Order of two Bloch levels at k = (0, 1, 0) in a base-centred orthorhombic lattice with space group Ama2

A particle in the infinite continuum has H = −∇² + V, with

V = 0.3 C₁ + 0.4 C₂ − 0.4 C₃
C₁ = cos y cos z
C₂ = cos y sin z
C₃ = sin x sin y cos z

The coordinates are the phases bᵢ·r of the conventional cell's reciprocal basis, so ∇² = ∂x² + 0.75∂y² + 1.25∂z², with energies in units of ħ²b₁²/2m. Reciprocal vectors G = (h, j, l) have integer entries with j + l even, and |G|² = h² + 0.75j² + 1.25l².

At Bloch vector k = (0, 1, 0), sector A is even under (x, y, z) → (−x + π, y, z) and (x + π, −y, z). Sector B is even under (−x + π, y, z), and odd under (x + π, −y, z). Bound their lowest levels, E_A and E_B, and Δ = E_B − E_A.

Bounds are rounded outwards (lower ones down, upper ones up). Percentages, and bounds on Δ for this V, come from the printed numbers.

Term by term V ≥ −(0.3×1 + 0.4×1 + 0.4×1) = −1.1, and subdividing the cell proves V ≥ v = −0.578.

Sector A has symmetrized waves of kinetic energy 0.75, 1.25, 1.25, …, of which nine are needed.

function | kinetic energy t | mean square
f₁ = cos y | 0.75 | 1/2
f₂ = cos z | 1.25 | 1/2
f₃ = sin z | 1.25 | 1/2
f₄ = cos 2y cos z | 4.25 | 1/4
f₅ = cos 2y sin z | 4.25 | 1/4
f₆ = sin x sin 2y cos z | 5.25 | 1/8
f₇ = cos y cos 2z | 5.75 | 1/4
f₈ = cos y sin 2z | 5.75 | 1/4
f₉ = sin x sin y sin 2z | 6.75 | 1/8

C₁f₁ = (1/2) f₂ + (1/2) f₄
C₂f₁ = (1/2) f₃ + (1/2) f₅
C₃f₁ = (1/2) f₆
Vf₁ = 0.15 f₂ + 0.2 f₃ + 0.15 f₄ + 0.2 f₅ − 0.2 f₆
C₁f₃ = (1/2) f₈
C₂f₃ = (1/2) f₁ − (1/2) f₇
C₃f₃ = (1/2) f₉
Vf₃ = 0.2 f₁ − 0.2 f₇ + 0.15 f₈ − 0.2 f₉

So f₁ has energy θ = 0.75, and squared couplings (after normalization) w₂ = 0.15² = 0.0225, w₃ = 0.2² = 0.04, w₄ = 0.15²/2 = 0.01125, w₅ = 0.2²/2 = 0.02 and w₆ = 0.2²/4 = 0.01. Orthogonal to f₁ and f₃, H ≥ t + v ≥ 1.25 − 0.578 = 0.672. So E = 0.526 is a lower bound if the Schur complement of H − E on f₁ and f₃ is nonnegative. Each other function lowers that by at most the product of its couplings over t + v − E, which leaves 1/2 × [[a, b], [b, c]], with
a = 0.224 − 0.0225/0.146 − 0.03125/3.146 − 0.01/4.146 ≥ 0.0575
c = 0.724 − 0.03125/4.646 − 0.01/5.646 ≥ 0.7155
b = 0.2
As a > 0 and ac ≥ b², E_A ≥ 0.526. From above, f₁ + u f₃ has energy (0.75 + 0.4 u + 1.25 u²)/(1 + u²), and u = −0.35 gives E_A ≤ 0.680.

Sector B starts at t = 0.75, 1.75, 2.25, …, of which eleven are needed.

function | t | mean square
g₁ = sin y | 0.75 | 1/2
g₂ = sin x cos y | 1.75 | 1/4
g₃ = sin x cos z | 2.25 | 1/4
g₄ = sin 2y sin z | 4.25 | 1/4
g₅ = sin 2y cos z | 4.25 | 1/4
g₆ = cos 2x sin y | 4.75 | 1/4
g₇ = sin x cos 2y cos z | 5.25 | 1/8
g₈ = sin y cos 2z | 5.75 | 1/4
g₉ = sin x cos y sin 2z | 6.75 | 1/8
g₁₀ = sin x cos y cos 2z | 6.75 | 1/8
g₁₁ = cos 2x sin y cos 2z | 9.75 | 1/8

C₁g₁ = (1/2) g₅
C₂g₁ = (1/2) g₄
C₃g₁ = (1/2) g₃ − (1/2) g₇
Vg₁ = −0.2 g₃ + 0.2 g₄ + 0.15 g₅ + 0.2 g₇
C₁g₃ = (1/2) g₂ + (1/2) g₁₀
C₂g₃ = (1/2) g₉
C₃g₃ = (1/4) g₁ − (1/4) g₆ + (1/4) g₈ − (1/4) g₁₁
Vg₃ = −0.1 g₁ + 0.15 g₂ + 0.1 g₆ − 0.1 g₈ + 0.2 g₉ + 0.15 g₁₀ + 0.1 g₁₁

Here θ = 0.75, and w₃ = 0.2²/2 = 0.02, w₄ = 0.2²/2 = 0.02, w₅ = 0.15²/2 = 0.01125 and w₇ = 0.2²/4 = 0.01. Keeping g₁ and g₃, with E = 0.7232 below 1.75 − 0.578:
a = 0.0268 − 0.03125/2.9488 − 0.01/3.9488 ≥ 0.01367
c = 0.7634 − 0.01125/0.4488 − 0.005/3.4488 − 0.005/4.4488 − 0.015625/5.4488 − 0.0025/8.4488 ≥ 0.73259
b = −0.1
As a > 0 and ac ≥ b², E_B ≥ 0.7232. From above, g₁ + u g₃ has energy (0.75 − 0.2 u + 1.125 u²)/(1 + 0.5 u²), and u = 0.13 gives E_B ≤ 0.7368.

So far 0.0432 ≤ Δ ≤ 0.2108, which already puts A lower. Now let P project on a sector's n functions of least kinetic energy, listed above or not. Ritz's upper bound ignores the rest. Schur's lower bound keeps the couplings to them, but lowers V to −0.578 among them. Aronszajn's lowers W = V + 0.578 ≥ 0 to WP(PWP)⁻¹PW, and also bounds the second level, which Temple's inequality needs.

sector | n | Ritz (upper) | Schur | Aronszajn | Temple | (upper − best lower)/splitting | time
A | 1 | 0.75 | 0.45 | 0.51 | no bound | 265% | 4 ms
A | 3 | 0.647 | 0.632 | 0.632 | 0.552 | 17% | 4 ms
A | 7 | 0.6383 | 0.6345 | 0.6346 | 0.6108 | 4.1% | 4 ms
A | 16 | 0.634998 | 0.634984 | 0.634984 | 0.634791 | 0.015% | 5 ms
A | 37 | 0.63498570 | 0.63498536 | 0.63498536 | 0.63497756 | 0.00038% | 7 ms
B | 1 | 0.750 | 0.715 | 0.717 | 0.604 | 36% | 4 ms
B | 4 | 0.737 | 0.723 | 0.723 | 0.690 | 15% | 4 ms
B | 9 | 0.72556 | 0.72544 | 0.72544 | 0.72483 | 0.13% | 5 ms
B | 20 | 0.7254616 | 0.7254532 | 0.7254532 | 0.7253614 | 0.0093% | 5 ms
B | 44 | 0.72545365 | 0.72545363 | 0.72545363 | 0.72545351 | 2.2×10⁻⁵% | 6 ms

Hence 0.09046793 ≤ Δ ≤ 0.09046829, and A is lower. Among all the levels at this k (uncertified), E_A is band 1 and E_B is band 2.

First-order perturbation theory gives Δ = 0, missing the splitting. Second order gives 0.75 − 0.0625/0.5 − 0.03125/3.5 − 0.01/4.5 ≈ 0.613849 for A, which is provably too low, by about 23% of |Δ|. For B it gives 0.75 − 0.02/1.5 − 0.03125/3.5 − 0.01/4.5 ≈ 0.725516, which is provably too high, by about 0.069% of |Δ|.

By Hellmann–Feynman, ⟨C⟩ is a level's slope in that term's amplitude. Every term has mean 0 in f₁ and g₁. The means in the converged states are uncertified, and the last column is proved.

term | mean in state A | in state B | Δ without the term
C₁ | −0.24 | −0.02 | [0.0566, 0.0567]
C₂ | −0.31 | −0.03 | [0.0293, 0.0294]
C₃ | 0.02 | 0.08 | [0.103, 0.104]